The order of the low levels of H₆⁴⁺ (pentagonal pyramid, R = 3 bohr)

Two electrons move in the continuum around fixed nuclei: H(1) is the apex of a pentagonal pyramid with every edge R, and H(2), H(3), H(4), H(5) and H(6) go round its base, where R = 3. In atomic units Ĥ = h₁ + h₂ + 1/r₁₂, with h = −∇²/2 − 1/r_H(1) − 1/r_H(2) − 1/r_H(3) − 1/r_H(4) − 1/r_H(5) − 1/r_H(6). Energies omit the nuclear repulsion, 10·1/3 + 5·1/4.854 ≈ 4.363. The point group is C5v, with H(1) at (0, 0, 1.31) and H(2) at (2.55, 0, −0.26) and the others placed by symmetry. Levels are numbered 1¹A₁, 2¹A₁, … in each sector. How much of their order can be proved?

Bounds are rounded outwards (lower ones down, upper ones up). Gaps come from the printed numbers.

The states of h below −0.77 are counted by the eigenvalues above 1 of its Birman–Schwinger kernel. Expanding that in 1224 Sturmians, with a bound on the rest, shows that eigenvalue number 29 is at most 0.979, so there are only 28: 8×a₁ + 6×e₁ + 4×e₂. Gaussian orbitals |i⟩ approximate those, and e₂ + 2×e₁ + 2×a₁ more allow for correlation. Bounds on their residuals prove h ≥ Σ eᵢ|i⟩⟨i| − 0.77(1 − P), where P projects on all 36. These are the main ones used below, with their radius about the centre of charge, their mean inverse distance from each kind of centre (which shows where they sit) and their e:

orbital | √⟨r²⟩ | ⟨1/r_H(1)⟩ | ⟨1/r_H(2)⟩ | e
1a₁ | 1.95 | 0.76 | 0.39 | −2.2978
1e₁ | 2.59 | 0.38 | 0.44 | −1.9704
2a₁ | 2.42 | 0.81 | 0.38 | −1.8501
1e₂ | 2.88 | 0.33 | 0.47 | −1.6919
3a₁ | 2.8 | 0.39 | 0.35 | −1.4839
2e₁ | 3.1 | 0.42 | 0.32 | −1.3016

Without repulsion a configuration has its bare energy, the sum of its e. A state with an electron outside P is only known to lie above −2.2978 − 0.77 = −3.0678, a ceiling on every bound from these orbitals. Bazley's projection restores part of the repulsion: by Cauchy–Schwarz, 1/r₁₂ is at least the operator that is (Q r₁₂ Q)⁻¹ on a set Q of configurations and 0 elsewhere, so that replacement lowers every level. Here Q holds all 1296 products, and the true Ĥ in the same space gives upper bounds (36 s). Each gap is relative to the level's distance below the one-electron ion at −2.297.

level | leading configuration (uncertified) | its bare energy | lower | upper | gap
1¹A₁ | (1a₁)² 89% | −2.2978 − 2.2978 = −4.5956 | −4.160 | −4.148 | 0.65%
1³E₁ | 1a₁ 1e₁ 97% | −2.2978 − 1.9704 = −4.2682 | −3.963 | −3.957 | 0.36%
1¹E₁ | 1a₁ 1e₁ 92% | −2.2978 − 1.9704 = −4.2682 | −3.856 | −3.841 | 0.97%
1³A₁ | 1a₁ 2a₁ 98% | −2.2978 − 1.8501 = −4.1479 | −3.809 | −3.800 | 0.60%
1¹E₂ | 1a₁ 1e₂ 58% | −2.2978 − 1.6919 = −3.9897 | −3.716 | −3.708 | 0.57%
2¹A₁ | 1a₁ 2a₁ 60% | −2.2978 − 1.8501 = −4.1479 | −3.702 | −3.680 | 1.6%
1³E₂ | 1a₁ 1e₂ 97% | −2.2978 − 1.6919 = −3.9897 | −3.677 | −3.666 | 0.80%
1³A₂ | (1e₁)² 97% | −1.9704 − 1.9704 = −3.9408 | −3.638 | −3.630 | 0.60%
2¹E₂ | (1e₁)² 51% | −1.9704 − 1.9704 = −3.9408 | −3.545 | −3.523 | 1.8%
3¹A₁ | (1e₁)² 61% | −1.9704 − 1.9704 = −3.9408 | −3.534 | −3.510 | 2.0%
2³E₁ | 1e₁ 2a₁ 95% | −1.9704 − 1.8501 = −3.8205 | −3.520 | −3.511 | 0.74%
2¹E₁ | 1e₁ 2a₁ 76% | −1.9704 − 1.8501 = −3.8205 | −3.492 | −3.483 | 0.76%
2³A₁ | 1a₁ 3a₁ 96% | −2.2978 − 1.4839 = −3.7817 | −3.461 | −3.450 | 0.95%
2³E₂ | 1e₁ 1e₂ 94% | −1.9704 − 1.6919 = −3.6623 | −3.419 | −3.412 | 0.63%
4¹A₁ | 1a₁ 3a₁ 82% | −2.2978 − 1.4839 = −3.7817 | −3.407 | −3.385 | 2.0%
3³E₁ | 1e₁ 1e₂ 95% | −1.9704 − 1.6919 = −3.6623 | −3.357 | −3.344 | 1.2%
3¹E₁ | 1e₁ 1e₂ 44% | −1.9704 − 1.6919 = −3.6623 | −3.311 | −3.292 | 1.9%
5¹A₁ | (2a₁)² 60% | −1.8501 − 1.8501 = −3.7002 | −3.308 | −3.284 | 2.4%
3¹E₂ | 1e₁ 1e₂ 47% | −1.9704 − 1.6919 = −3.6623 | −3.303 | −3.289 | 1.4%
4³E₁ | 1a₁ 2e₁ 94% | −2.2978 − 1.3016 = −3.5994 | −3.291 | −3.282 | 0.91%

The same calculation puts every other level at −3.251 or above, so exactly 5·1 + 6·2 + 3·3 + 6·6 = 62 states lie lower, counting each level's spin and spatial degeneracy. The proved order is 1¹A₁ < 1³E₁ < 1¹E₁ < 1³A₁ < 1¹E₂ < 2¹A₁ < 1³E₂ < 1³A₂ < {2¹E₂, 3¹A₁, 2³E₁} < 2¹E₁ < 2³A₁ < 2³E₂ < 4¹A₁ < 3³E₁ < {3¹E₁, 5¹A₁, 3¹E₂, 4³E₁}, with chains of overlapping enclosures in braces. Within braces, 2¹E₂ lies below 2³E₁; 3¹E₁ lies below 4³E₁. Repulsion puts 1¹E₂ below 2¹A₁, although 1a₁ 1e₂ starts 0.1582 above 1a₁ 2a₁.

Separate Temple–Lehmann bounds with correlated Gaussians, listed only where they beat Bazley's and at least halve the gap, narrow 1¹A₁ to [−4.1504513, −4.1504008], 1³E₁ to [−3.957833, −3.957708] and 1¹E₁ to [−3.844336, −3.844058].

Where one configuration makes up at least half of both a triplet and a singlet of the same symmetry, the best of these enclosures test Hund's rule. The means are those of the pure configuration in each spin:

configuration | levels | ⟨r₁₂⟩ | ⟨1/r₁₂⟩ | singlet − triplet | lower level
1a₁ 1e₁ | 1³E₁, 1¹E₁ | 3.47, 2.60 | 0.325, 0.486 | [0.113372, 0.113775] | triplet
1a₁ 2a₁ | 1³A₁, 2¹A₁ | 3.12, 2.50 | 0.360, 0.582 | [0.098, 0.129] | triplet
1a₁ 1e₂ | 1³E₂, 1¹E₂ | 3.34, 3.24 | 0.336, 0.400 | [−0.050, −0.031] | singlet
1e₁ 2a₁ | 2³E₁, 2¹E₁ | 3.62, 3.02 | 0.318, 0.423 | [0.019, 0.037] | triplet
1a₁ 3a₁ | 2³A₁, 4¹A₁ | 3.28, 3.04 | 0.349, 0.441 | [0.043, 0.076] | triplet